The best order of 5 unequal parallel dipoles in a linear harmonic trap

5 classical particles move on the x axis: 1 of kind A (moment q = 1, trap energy 1.5x²), 2 of kind B (moment q = 2, trap energy x²) and 2 of kind C (moment q = 2, trap energy 2x²). A pair at distance r adds qq′/r³. Find the order in the ground state, and enclose its energy E₀.

Bounds, including the cost of other orders, are rounded outwards (lower ones down, upper ones up), and the closest rival's energy down and its slack up. Percentages come from the printed bounds.

Clusters first. Write each trap energy as kx²/2. The k total 15, so Lagrange's identity bounds the trap energy below by Σ_pairs kk′r²/30, and each pair can be minimized alone.
pair | number | energy | best r | minimum
AB | 2 | (1/5)r² + 2/r³ | 1.719 | 0.9847
AC | 2 | (2/5)r² + 2/r³ | 1.496 | 1.4926
BB | 1 | (2/15)r² + 4/r³ | 2.141 | 1.0188
BC | 4 | (4/15)r² + 4/r³ | 1.864 | 1.5442
CC | 1 | (8/15)r² + 4/r³ | 1.623 | 2.3405
So E₀ ≥ 14.49. The sum of a triple's three such pair energies has the minimum (certified as below) BAB 3.432 (×1), BAC 4.850 (×4), CAC 6.823 (×1), BCB 4.796 (×2), BCC 6.690 (×2). Each pair lies in 3 triples, and dividing the total by 3 gives E₀ ≥ 17.54. The 5 clusters of 4, divided by 3, give 20.53.

In a fixed order each pair energy is convex in x′ − x, so it lies above its tangent at trial positions, a constant force 3qq′/r⁴. The particles then decouple. With G the net force on one from the others, minimizing kx²/2 − Gx gives E ≥ E_trial − Σ (kx − G)²/(2k) for that whole order. Take BCACB at −2.26, −0.96, 0, 0.96, 2.26. For each later particle, a row gives the distance, the pair energy and the force on that particle.
B₁ | 1.3, 1.82066, 4.2015 | 2.26, 0.17326, 0.23 | 3.22, 0.11981, 0.1116 | 4.52, 0.04332, 0.0287
C₂ | 0.96, 2.26056, 7.0643 | 1.92, 0.56514, 0.883 | 3.22, 0.11981, 0.1116
A₃ | 0.96, 2.26056, 7.0643 | 2.26, 0.17326, 0.23
C₄ | 1.3, 1.82066, 4.2015
particle | G | kx | slack
B₁ | −4.5718 | −4.52 | 0.00067
C₂ | −3.8574 | −3.84 | 3.8×10⁻⁵
A₃ | 0 | 0 | 0
C₄ | 3.8574 | 3.84 | 3.8×10⁻⁵
B₅ | 4.5718 | 4.52 | 0.00067
The rows' pair energies sum to 2.15705 + 2.94551 + 2.43382 + 1.82066, and the trap adds 13.90160. The minimum for BCACB is therefore in [23.2572, 23.2587].

trial for BCACB | lower | upper | gap/E₀
equal spacing 1.1 from −2.2, matched to the equilibrium | 0.2 | 25 | 107%
equilibrium rounded to 0.1 | 22.85 | 23.32 | 2.0%
equilibrium rounded to 0.01 | 23.2572 | 23.2587 | 0.0064%
equilibrium rounded to 0.001 | 23.258306 | 23.258396 | 0.00039%
Measured from the final upper bound, the cluster bounds leave 38%, 25% and 12%.

The closest rival, BACCB, taken at −2.25, −1.12, −0.15, 0.97, 2.28, has the unbalanced forces 0.063, −0.097, 0.024, 0.098, −0.068, so it can't go below its energy less its slack, 23.416 − 0.005 = 23.411. Certifying all 16 orders (up to reflection) at their equilibria, in interval arithmetic, took 0.02 s.
rank | order | spacings | E, at least
1 | BCACB | 1.30, 0.96, 0.96, 1.30 | 23.258386
2 | BACCB | 1.13, 0.97, 1.12, 1.31 | 23.416
3 | BBACC | 1.25, 0.98, 0.94, 1.17 | 25.83
4 | BBCAC | 1.26, 1.14, 0.94, 1.01 | 25.90
5 | ACCBB | 1.03, 1.10, 1.14, 1.26 | 26.38
6 | BCABC | 1.29, 0.95, 0.94, 1.13 | 26.84
7 | ABCCB | 1.00, 1.11, 1.11, 1.30 | 26.87
8 | BACBC | 1.12, 0.96, 1.09, 1.13 | 27.03
9 | BABCC | 1.10, 0.94, 1.08, 1.16 | 27.46
10 | BCBAC | 1.28, 1.09, 0.92, 0.99 | 27.50
11 | ACBCB | 1.02, 1.08, 1.09, 1.28 | 28.00
12 | CBABC | 1.12, 0.92, 0.92, 1.12 | 30.65
13 | ABCBC | 0.99, 1.10, 1.08, 1.12 | 30.67
14 | ABBCC | 0.97, 1.08, 1.07, 1.15 | 31.29
15 | CABBC | 0.98, 0.91, 1.06, 1.11 | 31.51
16 | ACBBC | 1.01, 1.06, 1.06, 1.11 | 32.04
The first equilibrium's energy is at most 23.258387. So 23.258386 ≤ E₀ ≤ 23.258387, and the ground state is BCACB. Any inequivalent order costs at least 0.15 more, about 0.64% of E₀.